A sum of squares for three coupled anharmonic coordinates

(a) A particle in three dimensions has H = −∇² + V with V = x⁴ + x²y²/2 + y²z² − x²/2 − xz/2 + 2y² + z²/4 (ħ²/2m = 1). E₀ is its lowest energy. Enclose E₀ between a sum of squares and a Gaussian.
(b) As in (a), with V = x⁴ + x²y²/2 + y²z² − x²/2 − xz/2 + 4y² + z²/4.
(c) As in (a), with V = x⁴ + x²y²/2 + y²z² − x²/2 − xz/2 + 9y² + z²/4.

Bounds are rounded outwards (lower ones down, upper ones up). Gaps and percentages come from the rounded numbers as printed.

(a) For any real vector field W, H = ΣAᵢ†Aᵢ + U with Aᵢ = ∂ᵢ + Wᵢ and U = V + div W − |W|². So E₀ ≥ min U.

W = (x/3, y/3, z/3) has div W = 1 and |W|² = x²/9 + y²/9 + z²/9, so
  U = x⁴ + x²y²/2 + y²z² − 11x²/18 − xz/2 + 17y²/9 + 5z²/36 + 1
    = (x² − 5/9)² + x²y²/2 + y²z² + (1/2)(x − z/2)² + 17y²/9 + z²/72 + 56/81
and E₀ ≥ 56/81 > 0.69.

W = (2x/3, 4y/3, z/3) has div W = 7/3 and |W|² = 4x²/9 + 16y²/9 + z²/9, so
  U = x⁴ + x²y²/2 + y²z² − 17x²/18 − xz/2 + 2y²/9 + 5z²/36 + 7/3
    = (x² − 13/18)² + x²y²/2 + y²z² + (1/2)(x − z/2)² + 2y²/9 + z²/72 + 587/324
and E₀ ≥ 587/324 > 1.81.

W = (15x/16 − 3z/16, 11y/8, 7z/16 − 3x/16) has div W = 11/4 and |W|² = 117x²/128 − 33xz/64 + 121y²/64 + 29z²/128, so
  U = x⁴ + x²y²/2 + y²z² − 181x²/128 + xz/64 + 7y²/64 + 3z²/128 + 11/4
    = (x² − 189/256)² + x²y²/2 + y²z² + (1/16)(x + z/8)² + 7y²/64 + 23z²/1024 + 144503/65536
and E₀ ≥ 144503/65536 > 2.20.

Upper bound. Let ψ² be Gaussian with covariance C = [[α, 0, κ], [0, β, 0], [κ, 0, δ]] and mean 0, so that its kinetic energy is tr C⁻¹/4. Here ⟨V⟩ = 3α² + αβ/2 + βδ − α/2 − κ/2 + 2β + δ/4. With α = 1/3, β = 1/3, δ = 2/3 and κ = 0, E₀ ≤ (3/4 + 3/4 + 3/8) + (1/3 + 1/18 + 2/9 − 1/6 + 2/3 + 1/6) = 227/72 < 3.16.

So 2.20 ≤ E₀ ≤ 3.16, a gap of 30% of the zero-point energy (3.21). Numerically (uncertified) E₀ ≈ 3.072. On the same scale the lower bounds 0.69, 1.81 and 2.20 miss it by 74%, 39% and 27%, and the upper by 2.7%.

(b) W = (x/3, y/3, z/3) has div W = 1 and |W|² = x²/9 + y²/9 + z²/9, so
  U = x⁴ + x²y²/2 + y²z² − 11x²/18 − xz/2 + 35y²/9 + 5z²/36 + 1
    = (x² − 5/9)² + x²y²/2 + y²z² + (1/2)(x − z/2)² + 35y²/9 + z²/72 + 56/81
and E₀ ≥ 56/81 > 0.69.

W = (2x/3, 2y, z/3) has div W = 3 and |W|² = 4x²/9 + 4y² + z²/9, so
  U = x⁴ + x²y²/2 + y²z² − 17x²/18 − xz/2 + 5z²/36 + 3
    = (x² − 13/18)² + x²y²/2 + y²z² + (1/2)(x − z/2)² + z²/72 + 803/324
and E₀ ≥ 803/324 > 2.47.

W = (11x/12 − z/6, 2y, 5z/12 − x/6) has div W = 10/3 and |W|² = 125x²/144 − 4xz/9 + 4y² + 29z²/144, so
  U = x⁴ + x²y²/2 + y²z² − 197x²/144 − xz/18 + 7z²/144 + 10/3
    = (x² − 25/36)² + x²y²/2 + y²z² + (1/48)(x − 4z/3)² + 5z²/432 + 3695/1296
and E₀ ≥ 3695/1296 > 2.85.

Upper bound. Here ⟨V⟩ = 3α² + αβ/2 + βδ − α/2 − κ/2 + 4β + δ/4. With α = 2/5, β = 1/5, δ = 4/5 and κ = 2/25, E₀ ≤ (125/196 + 5/4 + 125/392) + (12/25 + 1/25 + 4/25 − 1/5 − 1/25 + 4/5 + 1/5) = 35737/9800 < 3.65.

So 2.85 ≤ E₀ ≤ 3.65, a gap of 21% of the zero-point energy (3.73). Numerically (uncertified) E₀ ≈ 3.587. On the same scale the lower bounds 0.69, 2.47 and 2.85 miss it by 78%, 30% and 20%, and the upper by 1.7%.

(c) W = (x/3, y/3, z/3) has div W = 1 and |W|² = x²/9 + y²/9 + z²/9, so
  U = x⁴ + x²y²/2 + y²z² − 11x²/18 − xz/2 + 80y²/9 + 5z²/36 + 1
    = (x² − 29/36)² + x²y²/2 + y²z² + (x − z/4)² + 80y²/9 + 11z²/144 + 455/1296
and E₀ ≥ 455/1296 > 0.351.

W = (2x/3, 3y, z/3) has div W = 4 and |W|² = 4x²/9 + 9y² + z²/9, so
  U = x⁴ + x²y²/2 + y²z² − 17x²/18 − xz/2 + 5z²/36 + 4
    = (x² − 13/18)² + x²y²/2 + y²z² + (1/2)(x − z/2)² + z²/72 + 1127/324
and E₀ ≥ 1127/324 > 3.478.

W = (4x/5 − z/5, 3y, 2z/5 − x/5) has div W = 21/5 and |W|² = 17x²/25 − 12xz/25 + 9y² + z²/5, so
  U = x⁴ + x²y²/2 + y²z² − 59x²/50 − xz/50 + z²/20 + 21/5
    = (x² − 16/25)² + x²y²/2 + y²z² + (1/10)(x − z/10)² + 49z²/1000 + 2369/625
and E₀ ≥ 2369/625 > 3.790.

Upper bound. Here ⟨V⟩ = 3α² + αβ/2 + βδ − α/2 − κ/2 + 9β + δ/4. With α = 1/3, β = 1/6, δ = 5/6 and κ = 0, E₀ ≤ (3/4 + 3/2 + 3/10) + (1/3 + 1/36 + 5/36 − 1/6 + 3/2 + 5/24) = 551/120 < 4.592.

So 3.790 ≤ E₀ ≤ 4.592, a gap of 17% of the zero-point energy (4.66). Numerically (uncertified) E₀ ≈ 4.5194. On the same scale the lower bounds 0.351, 3.478 and 3.790 miss it by 89%, 22% and 16%, and the upper by 1.6%.